Casimir inequalities for the spin-½ Heisenberg twisted triangular tube

Each cell n ∈ ℤ has spins aₙ, bₙ and cₙ of length ½ (ħ = 1), and

H = Σₙ [aₙ·bₙ + bₙ·cₙ + aₙ·cₙ + aₙ·aₙ₊₁ + bₙ·bₙ₊₁ + cₙ·cₙ₊₁ + aₙ·bₙ₊₁ + bₙ·cₙ₊₁ + cₙ·aₙ₊₁].

Bound the ground-state energy per cell, e, in exact rationals by adding angular momenta.

Bounds and percentage ranges are rounded outwards (lower ends down, upper ends up), but a fraction's decimal after ≈ is rounded to the nearest. The gap and percentages come from the printed bounds.

Averaged over n, let x = ⟨aₙ·bₙ + aₙ·cₙ + bₙ·cₙ⟩/3, y = ⟨aₙ·aₙ₊₁ + bₙ·bₙ₊₁ + cₙ·cₙ₊₁⟩/3 and z = ⟨aₙ·bₙ₊₁ + bₙ·cₙ₊₁ + cₙ·aₙ₊₁⟩/3, so that e = 3x + 3y + 3z. A block here is two groups of spins, with one coupling inside each and one between them. The pairs in a group of total length A add up to [A(A + 1) − Σs(s + 1)]/2, and groups of lengths A ≥ B have a scalar product in [−B(A + 1), AB]. A block's lowest level, averaged over its images under the lattice's symmetries, is a linear inequality on the means, and a linear program combines these.

Single bonds give x ≥ −3/4, y ≥ −3/4 and z ≥ −3/4, so e ≥ −9/4 − 9/4 − 9/4 = −27/4 = −6.75.

Blocks of three spins:
- (a₁ + c₁ + a₂)² ≥ 3/4 (spin ½ or more) puts its three pairs' sum at or above (3/4 − 3×3/4)/2, so x + y + z ≥ −3/4 (the last optimum had −9/4).
Then e = 3(x + y + z) ≥ −9/4 = −2.25. An optimal point is x = 1/4, y = −1/2, z = −1/2. Such blocks of four, five or six gain nothing in x, y and z alone.

Bring in the uncoupled p = ⟨aₙ·cₙ₊₁ + bₙ·aₙ₊₁ + cₙ·bₙ₊₁⟩/3, q = ⟨aₙ·bₙ₊₂ + bₙ·cₙ₊₂ + cₙ·aₙ₊₂⟩/3, r = ⟨aₙ·cₙ₊₂ + bₙ·aₙ₊₂ + cₙ·bₙ₊₂⟩/3 and t = ⟨aₙ·aₙ₊₂ + bₙ·bₙ₊₂ + cₙ·cₙ₊₂⟩/3, which must cancel in the end:
- With a₂ + c₂ of length 0 or 1, 2 (a₂ + c₂)·(c₁ + b₂ + a₃) + 5 a₂·c₂ is at least 0 − 15/4 = −15/4 or −5 + 5/4 = −15/4, so 9x + 4y + 4z ≥ −15/4.
- With a₁ + b₁ + c₁ + b₂ of length 0, 1 or 2, −2 a₃·(a₁ + b₁ + c₁ + b₂) + a₁·b₁ + a₁·c₁ + a₁·b₂ + b₁·c₁ + b₁·b₂ + c₁·b₂ is at least 0 − 3/2 = −3/2, −1 − 1/2 = −3/2 or −2 + 3/2 = −1/2, so 3x + y + z − p − 2q − 2r − 2t ≥ −3/2.
- With a₁ + c₁ + b₂ + a₃ + b₃ of length ½, 3/2 or 5/2, 3 a₂·(a₁ + c₁ + b₂ + a₃ + b₃) + a₁·c₁ + a₁·b₂ + a₁·a₃ + a₁·b₃ + c₁·b₂ + c₁·a₃ + c₁·b₃ + b₂·a₃ + b₂·b₃ + a₃·b₃ is at least −9/4 − 3/2 = −15/4, −15/4 + 0 = −15/4 or −21/4 + 5/2 = −11/4, so 5x + 7y + 7z + 2p + 2q + r + t ≥ −15/4.
- With b₁ + c₂ of length 0 or 1, 2 (b₁ + c₂)·(c₁ + b₂ + a₃) + 5 b₁·c₂ is at least 0 − 15/4 = −15/4 or −5 + 5/4 = −15/4, so 4x + 4y + 7z + 2r ≥ −15/4.
- With a₁ + a₂ of length 0 or 1, 2 (a₁ + a₂)·(c₁ + b₂ + a₃) + 5 a₁·a₂ is at least 0 − 15/4 = −15/4 or −5 + 5/4 = −15/4, so 4x + 7y + 4z + 2t ≥ −15/4.
- With c₁ + a₃ of length 0 or 1, −2 b₂·(c₁ + a₃) + c₁·a₃ is at least 0 − 3/4 = −3/4 or −1 + 1/4 = −3/4, so −4p + q ≥ −3/4.
Then e = (87/1451)(9x + 4y + 4z) + (300/1451)(3x + y + z − p − 2q − 2r − 2t) + (270/1451)(5x + 7y + 7z + 2p + 2q + r + t) + (165/1451)(4x + 4y + 7z + 2r) + (165/1451)(4x + 7y + 4z + 2t) + (60/1451)(−4p + q) ≥ −1305/5804 − 450/1451 − 2025/2902 − 2475/5804 − 2475/5804 − 45/1451 = −12285/5804 ≈ −2.1166.

All two-group blocks of up to six among nine consecutive spins (ordered a₁, b₁, c₁, a₂, …), with 9 unknowns, stay at −12285/5804. The uncoupled p, q, r and t were picked with hindsight, by trying subsets of the means in this program's certificate.

From above, take products of blocks in which two groups at full length are coupled to their least total spin. The projection theorem gives the moments, and a bond between blocks has their product. Periods of 1, 2 and 3 cells were searched.
- Single spins, repeated every two cells: point a₁, b₁, c₁ up and a₂, b₂, c₂ down. Then x = 1/4, y = −1/4 and z = −1/4, so e ≤ −3/4 = −0.75.
- Pairs, repeated every two cells: couple a₁ with b₁ to a singlet, so that ⟨a₁·b₁⟩ = −3/4; likewise c₁ with a₂; likewise b₂ with c₂. Then x = (−2×3/4 + 4×0)/6 = −1/4, y = 0 and z = (−3/4 + 5×0)/6 = −1/8, so e ≤ −9/8 = −1.125.
- Up to four spins, repeated every two cells: couple b₁ + a₂ (spin 1) with c₁ + b₂ (spin 1) to a singlet, so that, for example, ⟨b₁·c₁⟩ = −1/2; couple c₂ with a₃ to a singlet, so that ⟨c₂·a₃⟩ = −3/4. Then x = (4×0 − 2×1/2)/6 = −1/6, y = (5×0 − 1/2)/6 = −1/12 and z = (−1/2 − 3/4 + 4×0)/6 = −5/24, so e ≤ −11/8 = −1.375.

Numerically, weighted clusters of 13 spins certify e ≥ −1.782 (2 s for the best cluster tried), and a matrix-product state of bond dimension 32 certifies e ≤ −1.704 (2 s). The gap between the rational bounds −12285/5804 and −11/8 is 0.742, about 44% of |e| ≈ 1.704. By the numerical bounds, the rational lower bound's own error is 45 to 56% of that gap.

The matrix-product state has x = −0.2006, y = −0.1836, z = −0.1839, p = 0.1980, q = 0.1302, r = −0.0595 and t = −0.0594 (uncertified). Its excess over −12285/5804 is the sum of each inequality's slack times its multiplier:

inequality | slack | multiplier | product
9x + 4y + 4z ≥ −15/4 | 0.4746 | 87/1451 | 0.0285
3x + y + z − p − 2q − 2r − 2t ≥ −3/2 | 0.3101 | 300/1451 | 0.0641
5x + 7y + 7z + 2p + 2q + r + t ≥ −15/4 | 0.7120 | 270/1451 | 0.1325
4x + 4y + 7z + 2r ≥ −15/4 | 0.8069 | 165/1451 | 0.0918
4x + 7y + 4z + 2t ≥ −15/4 | 0.8080 | 165/1451 | 0.0919
−4p + q ≥ −3/4 | 0.0882 | 60/1451 | 0.0036

These products, from the rounded means, add up to 0.4124.

With coupling J on the z bonds, e = 3x + 3y + 3Jz. Keep to coupled pairs. Other blocks then matter too:
- (a₁ + b₁ + c₁)² ≥ 3/4 (spin ½ or more) puts its three pairs' sum at or above (3/4 − 3×3/4)/2, so x ≥ −1/4.
- a₂·(a₁ + a₃) ≥ −½×(1 + 1), so y ≥ −1/2.
- c₂·(b₁ + a₃) ≥ −½×(1 + 1), so z ≥ −1/2.

J | optimal x, y, z | e ≥
0 to 4/9 | −1/4, −1/2, 1/8 | −9/4 + (3/8)J
4/9 to 1 | −3/20, −1/2, −1/10 | −39/20 − (3/10)J
1 to 4 | −3/20, −1/10, −1/2 | −3/4 − (3/2)J